Thermal magnetization of the spin-½ transverse-field Ising antiferromagnet on the triangular tube at T = 5

The infinite triangular tube has sites A, B and C in each cell (x). The bonds are A–A(1), A–B, A–C, B–B(1), B–C, C–C(1) and their translates, where a bare letter means cell 0. Each site has Pauli matrices X, Y, Z, and H is the sum of XᵢXⱼ over bonds and −(1/2) Zᵢ over sites. Bound ⟨Z₁⟩, where spin 1 is on A, in any equilibrium state at temperature T = 5 that has all of H's symmetries.

Bounds are rounded outwards (lower ones down, upper ones up), unless marked "about". Gaps come from the printed numbers.

In equilibrium no local operator a can lower the free energy, which gives the energy–entropy balance ⟨a†[H,a]⟩/T ≥ ⟨a†a⟩ ln(⟨a†a⟩/⟨aa†⟩). The right side is convex, and so at least its tangent (1 + t)⟨a†a⟩ − c⟨aa†⟩ whenever c ≥ eᵗ.

Number the nearby sites 2 = A(1), 3 = A(−1), 4 = B, 5 = C, 6 = A(2), 7 = B(1), 8 = C(1). Then [H, X₁] = −iY₁ and [H, Z₁] = −2iY₁X₂ − 2iY₁X₃ − 2iY₁X₄ − 2iY₁X₅, and so on. Symmetry, with complex conjugation, reduces the averages needed below to m₁ = ⟨Z₁⟩, m₂ = ⟨X₁X₂⟩ and m₃ = ⟨X₁X₄⟩. Each inequality is scaled to whole numbers.

For a lower bound:
a = X₁X₂ has ⟨a†a⟩ = 1, ⟨aa†⟩ = 1 and ⟨a†[H,a]⟩ = 2m₁, and with t = 0, c = 1 gives m₁ ≥ 0.
So m₁ ≥ 0.

For an upper bound:
a = X₂ − iY₂ has ⟨a†a⟩ = 2 + 2m₁, ⟨aa†⟩ = 2 − 2m₁ and ⟨a†[H,a]⟩ = 2 + 2m₁ − 4m₂ − 4m₃, and with t = 1, c = 11/4 gives 19 − 91m₁ − 8m₂ − 8m₃ ≥ 0.
As no m exceeds 1 in size, m₁ ≤ 5/13, about 0.385.

Imposing this for every a on k connected sites, at 12 equally spaced t up to ±1.1, with stationarity and positive density matrices on k + 1 sites, is a semidefinite program. Gaps are relative to a 14-site cluster's uncertified 0.095.
k | shapes of k sites | unknown averages | m₁ ≥ | m₁ ≤ | gap | time
1 | 1 | 7 | 0.034 | 0.218 | 194% | 0.1 s
2 | 2 | 28 | 0.062 | 0.151 | 94% | 0.3 s
3 | 3 | 173 | 0.074 | 0.127 | 56% | 4 s

At k = 3, the range is [−0.796, 0.802] without the balance inequalities, [0.074, 0.208] with only the negative t, [0.062, 0.127] with only the positive t, and [0.064, 0.129] with four t up to ±0.9. Leaving out stationarity gives [0.070, 0.129]. At other temperatures, with the t spaced to suit, it is [0.023, 0.027] at T = 20, [0.043, 0.058] at T = 10, [0.109, 0.273] at T = 5/2 and [0.141, 0.492] at T = 5/4.